Two bosons in a tilted box with a barrier, in one dimension

Two bosons (ħ = m = 1) move in the continuum between hard walls at x = ±3, in the potential v(x) = 0.2x + 4χ[−0.5, 0.5], where χ is 1 on its interval and 0 elsewhere. They have the Gaussian repulsion w(r) = 2 exp(−4r²). E is the lowest level, and E′ the second level.

Bounds, including those on one-particle levels and Onsager's cost, are rounded outwards (lower ones down, upper ones up). Tabulated gaps come from the printed numbers.

The lowest one-particle levels are:
orbital | free wavenumber | energy to first order in v | certified at least
1 | (1/6)π | 0.137 + 1.303 | 0.283
2 | (1/3)π | 0.548 + 0.115 | 0.906
3 | (1/2)π | 1.234 + 1.091 | 2.036
4 | (2/3)π | 2.193 + 0.391 | 2.669
5 | (5/6)π | 3.427 + 0.794 | 4.577
Dropping w gives E ≥ 2 × 0.283 = 0.566.

Onsager: w is positive definite, so the two particles with countercharges 0.7 and 0.1 at −1.75 and 1.5 have energy ≥ 0, self-terms included. In place of their repulsion, v gains 0.7w(|x + 1.75|) + 0.1w(|x − 1.5|), at a cost of ½(2 + 0.7² + 0.1²)w(0) + 0.07w(3.25) ≤ 2.501. The new levels give E ≥ 2 × 0.952 − 2.501 = −0.597, worse than dropping w.

A preliminary trial state gives E ≤ 1.19. Bazley's inequality w ≥ P[P(w + c)⁻¹P]⁻¹P − c holds for any projection P and shift c > 0. If P keeps the orbital products with energy under the cutoff 1.19 + c, all others stay at or above 1.19, and a finite matrix gives the bound. For the orbitals (1,1) alone, ⟨w⟩ ≈ 0.840 would become 1/0.6400 − 1 ≈ 0.563 at c = 1. The cutoff 2.19 keeps (1,1), (1,2) and (2,2), where 1/(w + 1) ≈ [[0.640, −0.020, −0.001], [−0.020, 0.997, 0.014], [−0.001, 0.014, 0.644]]. From unrounded entries and orbital energies, H becomes [[1.130, 0.031, 0.002], [0.031, 1.193, −0.022], [0.002, −0.022, 2.365]], which gives 1.117. The final trial state's main configurations in the first eight orbitals have these uncertified weights.
orbitals | energy | in that matrix's lowest state | in the final trial state
(1,2) | 0.283 + 0.906 = 1.189 | 0.1436 | 0.9055
(1,1) | 2 × 0.283 = 0.566 | 0.8563 | 0.0924
(3,3) | 2 × 2.036 = 4.072 | left out | 0.0010
(2,2) | 2 × 0.906 = 1.812 | 0.0001 | 0.0004
(1,5) | 0.283 + 4.577 = 4.860 | left out | 0.0003
all others | – | under 0.0005 | 0.0004

Rayleigh–Ritz gives upper bounds, and gaps are relative to w's effect, 0.615.
c | cutoff | states | lower | upper | gap | time
1 | 2.19 | 3 | 1.117 | 1.186 | 11% | 20 ms
3 | 4.19 | 8 | 1.1776 | 1.1831 | 0.89% | 20 ms
10 | 11.19 | 27 | 1.18071 | 1.18127 | 0.091% | 20 ms
30 | 31.19 | 82 | 1.180868 | 1.180965 | 0.016% | 30 ms
At the fixed cutoff 11.19, c = 0.5 gives 1.17186, c = 5 gives 1.18025, c = 10 gives 1.18071 and c = 11 gives only the omitted states' 11.19 − 11 = 0.19. Altogether 1.180868 ≤ E ≤ 1.180965. Even without w, the enclosures of the orbital energies would leave a gap of 6.4×10⁻⁵.

The same method encloses the other states.
state | bound without w | main orbitals and weight | lower | upper | minus E
second level | 1.189 | (1,1), 88% | 1.31926 | 1.31949 | [0.138295, 0.138622]
third level | 1.812 | (2,2), 96% | 2.53425 | 2.53450 | [1.353285, 1.353632]

Other repulsions give:
w | E | E′ − E
0.2 exp(−4r²) | [0.64940, 0.64948] | [0.54084, 0.54101]
0.5 exp(−4r²) | [0.76998, 0.77008] | [0.42129, 0.42148]
exp(−4r²) | [0.95960, 0.95975] | [0.23448, 0.23472]
3 exp(−4r²) | [1.18769, 1.18779] | [0.42033, 0.42073]